Which excitation classes a density-matrix bound needs: CSN⁻ with N–S at 1.8 Å, (6e, 6o)

The model geometry is linear, with these bond lengths in Å: C–S 1.56; N–S 1.51. From there N–S is set to 1.8 Å, the pieces moving rigidly. H is the Coulomb Hamiltonian of 6 electrons in the 6 natural orbitals of a ¹A₁ CASSCF/cc-pVDZ solution, with 12 inner orbitals (8 a₁, 2 b₁, 2 b₂) kept full. This finite model is defined by its integrals in double precision, and its lower bounds say nothing about the continuum.

Orbitals (C2v labels; main atomic weights):
1 (a₁): σ(C–S, N–S); N 2p 31%, C 2p 31%, S 3p 27%
2 (b₁), 3 (b₂): nonbonding π; N 2p 66%, C 2p 30%
4 (b₁), 5 (b₂): π*(C–S, N–S); C 2p 47%, S 3p 25%
6 (a₁): σ*(C–S, N–S); N 2p 52%, C 2p 20%

The determinant Φ with occupations |222000⟩ lies at −489.5227 hartree. E is H's lowest singlet eigenvalue, in millihartree (mEh) from there, and −E will be called the correlation energy. If operators are sorted by whether each index is filled or empty in Φ, which classes tighten the lower bound?

Energy bounds are rounded outwards (lower ones down, upper ones up). The gaps and percentages that follow come from the printed numbers.

⟨H⟩ is linear in the one- and two-electron density matrices (the moments), so its minimum under conditions that every state obeys is a lower bound, here certified in interval arithmetic. The minimizing moments are called the optimum. With annihilators a, occupations n = a†a and their total N, ⟨B†B⟩ ≥ 0 for any linear combination B of monomials aa (D), a†a† (Q) or a†a (G). For aaa (T1) or a†aa (T2), the three-electron terms cancel in ⟨B†B + BB†⟩ ≥ 0. The moments are spin-invariant, and obey the sum rules ⟨X(N − 6)⟩ = ⟨XS_z⟩ = 0 for X = 1 or a†a.

Full CI (55 ¹A₁ functions) gives a state Ψ with the leading weights |222000⟩ 0.851, |211110⟩ 0.030, |202200⟩ 0.024, |220020⟩ 0.024, |112101⟩ 0.019, |121011⟩ 0.019 and occupations 1.924, 1.872, 1.872, 0.125, 0.125, 0.081. Ψ proves E ≤ −175.72 and is numerically exact, so a lower bound's gap to that is its own slack. DQG gives E ≥ −186.48 in 0.06 s, a gap of 10.76 mEh, or 6.1% of the correlation energy.

Write o for an annihilator on the filled orbitals 1, 2 and 3, and v for one on the empty 4, 5 and 6. The column Φ has ⟨B†B⟩, or ⟨B†B + BB†⟩, in Φ for a monomial B on distinct spin orbitals. Moments are uncertified. Barring one class of monomials from the B of DQG gives:
class | monomials | Φ | E ≥ without it | factor on the gap
oo (D) | C(6,2) = 15 | 1 | −189.65 | ×1.29
ov (D) | 6×6 = 36 | 0 | −186.56 | ×1.01
vv (D) | C(6,2) = 15 | 0 | −189.65 | ×1.29
o†o† (Q) | C(6,2) = 15 | 0 | −190.49 | ×1.37
o†v† (Q) | 6×6 = 36 | 0 | −187.55 | ×1.10
v†v† (Q) | C(6,2) = 15 | 1 | −190.49 | ×1.37
o†o (G) | 6×6 = 36 | 0 | −220.1 | ×4.12
o†v (G) | 6×6 = 36 | 0 | −1285 | ×103
v†o (G) | 6×6 = 36 | 1 | −1262 | ×101
v†v (G) | 6×6 = 36 | 0 | −233.5 | ×5.37

Without vv, the optimum violates D, for example on orbitals 2 [nonbonding π], 4 [π*(C–S, N–S)] and 6 [σ*(C–S, N–S)]. Take B₁ = a₂↓a₂↑, B₂ = a₄↓a₄↑ and B₃ = a₆↓a₆↑.
rounded mean of | Ψ | optimum
B₁†B₁ = n₂↑n₂↓ | 0.908 | 0.903
B₂†B₂ = n₄↑n₄↓ | 0.034 | 0.038
B₃†B₃ = n₆↑n₆↓ | 0.017 | 0.015
B₁†B₂ = a†₂↑a†₂↓a₄↓a₄↑ | −0.163 | −0.194
B₁†B₃ = a†₂↑a†₂↓a₆↓a₆↑ | −0.036 | −0.070
B₂†B₃ = a†₄↑a†₄↓a₆↓a₆↑ | 0.008 | −0.007
For B = B₁ + 3B₂ + 2B₃, the last column gives ⟨B†B⟩ = 0.903 + 9×0.038 + 4×0.015 − 6×0.194 − 4×0.070 − 12×0.007 = −0.223, against 0.256 in Ψ.

Without v†v†, the optimum violates Q, for example on orbitals 1 [σ(C–S, N–S)] and 6 [σ*(C–S, N–S)]. Take B₁ = a†₆↑a†₆↓ and B₂ = a†₁↑a†₁↓.
rounded mean of | Ψ | optimum
B₁†B₁ = (1−n₆↑)(1−n₆↓) = 1 − n₆↑ − n₆↓ + n₆↑n₆↓ | 0.936 | 0.933
B₂†B₂ = (1−n₁↑)(1−n₁↓) = 1 − n₁↑ − n₁↓ + n₁↑n₁↓ | 0.015 | 0.005
B₁†B₂ = a₆↓a₆↑a†₁↑a†₁↓ = a†₁↑a†₁↓a₆↓a₆↑ | −0.106 | −0.135
In the last column the cross term's size exceeds the Cauchy–Schwarz limit √(0.933×0.005) = 0.068. For B = B₁ + 5B₂, ⟨B†B⟩ = 0.933 + 25×0.005 − 10×0.135 = −0.292, against 0.251 in Ψ.

Without o†v, the optimum violates G, for example on orbitals 1 [σ(C–S, N–S)], 2, 3 [nonbonding π], 4, 5 [π*(C–S, N–S)] and 6 [σ*(C–S, N–S)]. Take B₁ = a†₅↑a₃↑, B₂ = a†₂↑a₄↑ and B₃ = a†₁↑a₆↑.
rounded mean of | Ψ | optimum
B₁†B₁ = n₃↑(1−n₅↑) = n₃↑ − n₃↑n₅↑ | 0.933 | 0.672
B₂†B₂ = (1−n₂↑)n₄↑ = n₄↑ − n₂↑n₄↑ | 0.060 | 0.328
B₃†B₃ = (1−n₁↑)n₆↑ = n₆↑ − n₁↑n₆↑ | 0.036 | 0.316
B₁†B₂ = a†₃↑a₅↑a†₂↑a₄↑ = a†₂↑a†₃↑a₅↑a₄↑ | 0.068 | 0.441
B₁†B₃ = a†₃↑a₅↑a†₁↑a₆↑ = −a†₁↑a†₃↑a₆↑a₅↑ | −0.063 | −0.419
B₂†B₃ = a†₄↑a₂↑a†₁↑a₆↑ = −a†₁↑a†₄↑a₆↑a₂↑ | −0.034 | 0.040
For B = B₁ − B₂ + B₃, the last column gives ⟨B†B⟩ = 0.672 + 0.328 + 0.316 − 2×0.441 − 2×0.419 − 2×0.040 = −0.484, against 0.835 in Ψ.

Now add one three-index class to DQG. An eigenvalue is the least value of a condition's mean square over B with coefficients of norm 1, here at the DQG optimum (– if above −10⁻⁵).
class | monomials | Φ | eigenvalue | E ≥ | gap closed
ooo (T1) | C(6,3) = 20 | 1 | – | −186.48 | 0%
oov (T1) | C(6,2)×6 = 90 | 0 | −0.013 | −185.57 | 8.5%
ovv (T1) | 6×C(6,2) = 90 | 0 | −0.014 | −185.49 | 9.2%
vvv (T1) | C(6,3) = 20 | 1 | – | −186.48 | 0%
o†oo (T2) | 6×C(6,2) = 90 | 0 | – | −186.48 | 0%
o†ov (T2) | 6×6×6 = 216 | 0 | −0.011 | −184.79 | 16%
o†vv (T2) | 6×C(6,2) = 90 | 1 | – | −186.48 | 0%
v†oo (T2) | 6×C(6,2) = 90 | 1 | – | −186.48 | 0%
v†ov (T2) | 6×6×6 = 216 | 0 | −0.011 | −184.85 | 15%
v†vv (T2) | 6×C(6,2) = 90 | 0 | – | −186.48 | 0%

Within o†ov, the DQG optimum violates T2, for example on orbitals 1 [σ(C–S, N–S)], 2 [nonbonding π], 4 [π*(C–S, N–S)] and 6 [σ*(C–S, N–S)]. Take B₁ = a†₁↓a₄↑a₁↑ and B₂ = a†₂↓a₆↑a₁↑ (braces are anticommutators).
rounded mean of | Ψ | DQG
{B₁†, B₁} = n₁↑(1−n₁↓)n₄↑ + (1−n₁↑)n₁↓(1−n₄↑) = n₁↓ − n₁↑n₁↓ + n₁↑n₄↑ − n₁↓n₄↑ | 0.0266 | 0.0288
{B₂†, B₂} = n₁↑(1−n₂↓)n₆↑ + (1−n₁↑)n₂↓(1−n₆↑) | 0.0028 | 0.0004
{B₁†, B₂} = −[n₁↑ + (1−n₁↑)]a†₂↓a†₄↑a₆↑a₁↓ = −a†₂↓a†₄↑a₆↑a₁↓ | −0.0046 | −0.0096
In the last column the cross term's size exceeds the Cauchy–Schwarz limit √(0.0288×0.0004) = 0.0034. For B = B₁ + 2B₂, ⟨B†B + BB†⟩ = 0.0288 + 4×0.0004 − 4×0.0096 = −0.0080, against 0.0194 in Ψ. Alone, this 2×2 block gives E ≥ −186.45, closing 0.3% of the gap.

Two classes in the same B also bring their cross terms. The best six of the 21 pairs within T1 or T2:
pair | their separate shares | E ≥ | gap closed
o†oo with v†ov | 0% and 15% | −184.33 | 20%
o†ov with v†ov | 16% and 15% | −184.34 | 20%
o†ov with v†vv | 16% and 0% | −184.46 | 19%
o†oo with o†ov | 0% and 16% | −184.63 | 17%
o†vv with v†ov | 0% and 15% | −184.65 | 17%
o†ov with v†oo | 16% and 0% | −184.68 | 17%

Across o†oo and v†ov, the DQG optimum violates T2, for example on orbitals 1 [σ(C–S, N–S)], 2 [nonbonding π], 4 [π*(C–S, N–S)] and 6 [σ*(C–S, N–S)]. Take B₁ = a†₁↓a₂↑a₁↑ and B₂ = a†₄↓a₆↑a₁↑.
rounded mean of | Ψ | DQG
{B₁†, B₁} = n₁↑(1−n₁↓)n₂↑ + (1−n₁↑)n₁↓(1−n₂↑) = n₁↓ − n₁↑n₁↓ + n₁↑n₂↑ − n₁↓n₂↑ | 0.0193 | 0.0191
{B₂†, B₂} = n₁↑(1−n₄↓)n₆↑ + (1−n₁↑)n₄↓(1−n₆↑) | 0.0037 | 0.0004
{B₁†, B₂} = [n₁↑ + (1−n₁↑)]a†₂↑a†₄↓a₆↑a₁↓ = a†₂↑a†₄↓a₆↑a₁↓ | −0.0032 | −0.0093
In the last column the cross term's size exceeds the Cauchy–Schwarz limit √(0.0191×0.0004) = 0.0028. For B = B₁ + 2B₂, ⟨B†B + BB†⟩ = 0.0191 + 4×0.0004 − 4×0.0093 = −0.0165, against 0.0213 in Ψ. Alone, this 2×2 block gives E ≥ −186.44, closing 0.4% of the gap.

Across o†ov and v†ov, the DQG optimum violates T2, for example on orbitals 1 [σ(C–S, N–S)], 3 [nonbonding π], 5 [π*(C–S, N–S)] and 6 [σ*(C–S, N–S)]. Take B₁ = a†₃↓a₅↑a₁↑, B₂ = a†₃↓a₆↑a₃↑, B₃ = a†₅↓a₅↑a₁↑ and B₄ = a†₆↓a₅↑a₃↑, with {B₂†, B₃} = 0.
rounded mean of | Ψ | DQG
{B₁†, B₁} = n₁↑(1−n₃↓)n₅↑ + (1−n₁↑)n₃↓(1−n₅↑) = n₃↓ − n₁↑n₃↓ + n₁↑n₅↑ − n₃↓n₅↑ | 0.0511 | 0.0615
{B₂†, B₂} = n₃↑(1−n₃↓)n₆↑ + (1−n₃↑)n₃↓(1−n₆↑) | 0.0313 | 0.0330
{B₃†, B₃} = n₁↑n₅↑(1−n₅↓) + (1−n₁↑)(1−n₅↑)n₅↓ | 0.0313 | 0.0322
{B₄†, B₄} = n₃↑n₅↑(1−n₆↓) + (1−n₃↑)(1−n₅↑)n₆↓ | 0.0037 | 0.0035
{B₁†, B₂} = [(1−n₃↓) + n₃↓]a†₁↑a†₅↑a₆↑a₃↑ = a†₁↑a†₅↑a₆↑a₃↑ | −0.0343 | −0.0423
{B₁†, B₃} = −[n₁↑n₅↑ − (1−n₁↑)(1−n₅↑)]a†₅↓a₃↓ = (1 − n₁↑ − n₅↑)a†₅↓a₃↓ | 0.0076 | 0.0100
{B₁†, B₄} = −[n₅↑ + (1−n₅↑)]a†₁↑a†₆↓a₃↓a₃↑ = −a†₁↑a†₆↓a₃↓a₃↑ | 0.0006 | 0.0019
{B₂†, B₄} = [n₃↑ + (1−n₃↑)]a†₆↑a†₆↓a₅↑a₃↓ = a†₆↑a†₆↓a₅↑a₃↓ | 0.0003 | −0.0039
{B₃†, B₄} = −[n₅↑ + (1−n₅↑)]a†₁↑a†₆↓a₅↓a₃↑ = −a†₁↑a†₆↓a₅↓a₃↑ | 0.0046 | 0.0096
For B = B₁ + B₂ − B₃ + 2B₄, the last column gives ⟨B†B + BB†⟩ = 0.0615 + 0.0330 + 0.0322 + 4×0.0035 − 2×0.0423 − 2×0.0100 + 4×0.0019 − 4×0.0039 − 4×0.0096 = −0.0103, against 0.0299 in Ψ. Alone, this 4×4 block gives E ≥ −186.46, closing 0.2% of the gap.

From the best pair, classes are added according to the eigenvalue that they expose at the last optimum.
added | eigenvalue | spin-adapted operators | E ≥ | gap over −E | DQG gap closed | seconds
o†oo, v†ov | −0.018 | 117 | −184.33 | 4.9% | 20% | 0.1
o†ov | −0.0026 | 198 | −183.92 | 4.7% | 24% | 0.1
o†vv | −0.0072 | 234 | −180.62 | 2.8% | 54% | 0.1
v†oo | −0.0043 | 270 | −178.67 | 1.7% | 73% | 0.1
v†vv | −0.0014 | 306 | −178.20 | 1.4% | 77% | 0.3
ooo, oov, ovv, vvv | not calculated | 396 | −178.20 | 1.4% | 77% | 0.3

With 30% of the operators, o†oo and v†ov bring 26% of what all of T1 and T2 bring.